Weighted cluster bounds for the infinite-U Hubbard model on the triangular lattice at n = 5/8

Spin-½ electrons move on an infinite two-dimensional lattice, and the operators c are projected so that no site is doubly occupied. The bond vectors, in the lattice basis, are (1,0), (0,1), (1,1). Each site has six bonds.

  H = −Σ_bonds t T_ij,

with T_ij = Σ_σ (c†_iσ c_jσ + h.c.) and n_i = n_i↑ + n_i↓. Here t = 1. There are n = 5/8 electrons per site, and e is the ground-state energy per site. How well do clusters of 2 to 10 sites bound e from below?

Bounds are rounded outwards (lower ones down, upper ones up), and a tiny safety margin can shift even round values. Unless stated otherwise, gaps and percentages come from the printed numbers.

Single bonds. First write H as a sum of two-site operators h.
  3 per cell: h = −T_12. With N = 0 to 2 electrons the lowest levels are 0, −1 and 0.
A bond holds N = 5/4 on average, and the cheapest mixture has N = 1 and 2, with weights 3/4 and 1/4, so e ≥ 3 × [3/4 × (−1) + 1/4 × (0)] = −2.2500.

Upper bounds come from trial states. Uncorrelated sites, filled at random, have energy 0. A Fermi sea with one fixed spin direction on each site (a net spin of 0.31 per site) gives e ≤ −0.8346. Separate strips holding 5/6 of the bonds, in matrix-product states of bond dimension 120, give e ≤ −0.9668. A gap is the distance from a lower bound to −0.9668, relative to the energy 0.9668 gained over the uncorrelated sites.

Anderson's clusters. Averaging a ground state over the lattice's symmetries keeps its energy and gives equivalent terms equal means. So if a cluster operator h has the same total coefficient, for each type of term, as one cell of H − μ Σ n_i, then e − 0.625μ = ⟨h⟩, which is at least the lowest level λ of h over all sectors of particle number and Sᶻ. Each bound has its own best μ, and a cluster's means refer to a mixture of the lowest states of h with the right density. The table gives the lower bound on e when each total is shared equally, and when the shares are optimized. Sites are named by position, so 10 is the site at (1,0).
row | sites | shape | bonds | largest sector | equal weights | optimized | gap | seconds
(a) | 00 01 11 | triangle | 3 | 6 | −2.0001 | −2.0001 | 107% | <0.1
(b) | 00 01 10 11 | two triangles | 5 | 12 | −1.7026 | −1.6932 | 75% | <0.1
(c) | 00 01 02 11 12 | three triangles | 7 | 30 | −1.6097 | −1.5552 | 61% | <0.1
(d) | 00 01 02 11 12 22 | four triangles | 9 | 90 | −1.5093 | −1.4611 | 51% | <0.1
(e) | 00 01 10 11 12 21 | four triangles | 9 | 90 | −1.5102 | −1.4299 | 48% | 0.1
(f) | 00 01 10 11 12 21 22 | six triangles | 12 | 210 | −1.4128 | −1.3342 | 38% | 0.2
(g) | 00 01 02 10 11 12 21 22 | seven triangles | 14 | 560 | −1.4438 | −1.3329 | 38% | 0.8
(h) | 00 01 02 10 11 12 21 22 23 | eight triangles | 16 | 1680 | −1.4080 | −1.3220 | 37% | 1
(i) | 00 01 02 10 11 12 13 21 22 23 | ten triangles | 19 | 4200 | −1.3696 | −1.2929 | 34% | 4
With equal weights (g) loses to some smaller cluster. Optimized, (f) with 7 sites beats every equal-weight row.

Number the sites as listed, from 1. Row (b) has bonds 12 13 14 24 34. Its optimized weights, at μ = 2.82, round to
  h = −2.54(T_12 + T_13 + T_24 + T_34)/4 − 0.46 T_14 − 1.57(n_1 + n_4)/2 − 1.25(n_2 + n_3)/2.
With 0, 1, 2, … electrons the lowest levels are about 0.00, −2.24, −3.456, −3.455, −2.82. The proved minimum gives e ≥ −3.4562 + 2.82 × 0.625 = −1.6937. A separate certificate, not shown, has less rounded coefficients, and its own minimum over all particle numbers gives −1.6932.

Row (d) has bonds 12 14 23 24 25 35 45 46 56. Its optimized weights, at μ = 1.4, round to
  h = −1.79(T_12 + T_14 + T_23 + T_35 + T_46 + T_56)/6 − 1.21(T_24 + T_25 + T_45)/3 − 0.13(n_1 + n_3 + n_6)/3 − 1.27(n_2 + n_4 + n_5)/3.
The levels are about 0.00, −1.48, −2.290, −2.337, −2.336, −2.04, −1.40. The proved minimum gives e ≥ −2.3374 + 1.4 × 0.625 = −1.4624. A separate certificate with less rounded coefficients gives −1.4611.

Row (e) has bonds 12 13 14 24 25 34 36 45 46. Its optimized weights, at μ = 1.66, round to
  h = −0.32(T_12 + T_13)/2 − 0.49 T_14 − 1.01(T_24 + T_34)/2 − 0.21(T_25 + T_36)/2 − 0.97(T_45 + T_46)/2 − 0.26 n_1 − 0.43(n_2 + n_3)/2 − 0.79 n_4 − 0.18(n_5 + n_6)/2.
The levels are about 0.00, −1.72, −2.37, −2.468, −2.467, −2.39, −1.66. The proved minimum gives e ≥ −2.4682 + 1.66 × 0.625 = −1.4307. A separate certificate with less rounded coefficients gives −1.4299.

Row (h) has bonds 12 14 15 23 25 26 36 45 47 56 57 58 68 69 78 89. In its certificate, at μ = 1.5, h is the sum over rows of the coefficient times the average of the operators.
operators | equal share | mean at equal shares (uncertified) | optimized coefficient, rounded
T_ij, total −3:
  T_12, T_78 | 1/8 | 0.47 | −0.18
  T_14, T_47 | 1/8 | 0.55 | −0.08
  T_15, T_57 | 1/8 | 0.47 | −0.69
  T_23, T_89 | 1/8 | 0.52 | −0.11
  T_25, T_58 | 1/8 | 0.38 | −0.77
  T_26, T_68 | 1/8 | 0.46 | −0.28
  T_36, T_69 | 1/8 | 0.49 | −0.15
  T_45 | 1/16 | 0.51 | −0.32
  T_56 | 1/16 | 0.33 | −0.42
n_i, total −1.5:
  n_1, n_7 | 2/9 | 0.63 | −0.2
  n_2, n_8 | 2/9 | 0.60 | −0.33
  n_3, n_9 | 2/9 | 0.72 | −0.03
  n_4 | 1/9 | 0.60 | −0.08
  n_5 | 1/9 | 0.54 | −0.64
  n_6 | 1/9 | 0.58 | −0.22
The levels are about 0.00, −1.41, −1.99, −2.12, −2.224, −2.259, −2.260, −2.212, −2.10, −1.50. The proved minimum gives e ≥ −2.2598 + 1.5 × 0.625 = −1.3223. A separate certificate with less rounded coefficients gives −1.3220. Equal weights let ⟨T_14⟩ exceed ⟨T_56⟩ by 0.22, and the optimum brings both to about 0.44.

Reweighting (h) gains 0.0860, or 19% of its gap at equal weights. By the unrounded bounds of separate runs, reweighting only T_ij gives 36% of that gain and only n_i gives 19%.

Result: −1.2929 ≤ e ≤ −0.9668, a gap of 34%. The lower bound comes from row (i), by a separate certificate that is not shown. The best mean-field energy found, −0.8346, is too high by 0.1322 to 0.4583.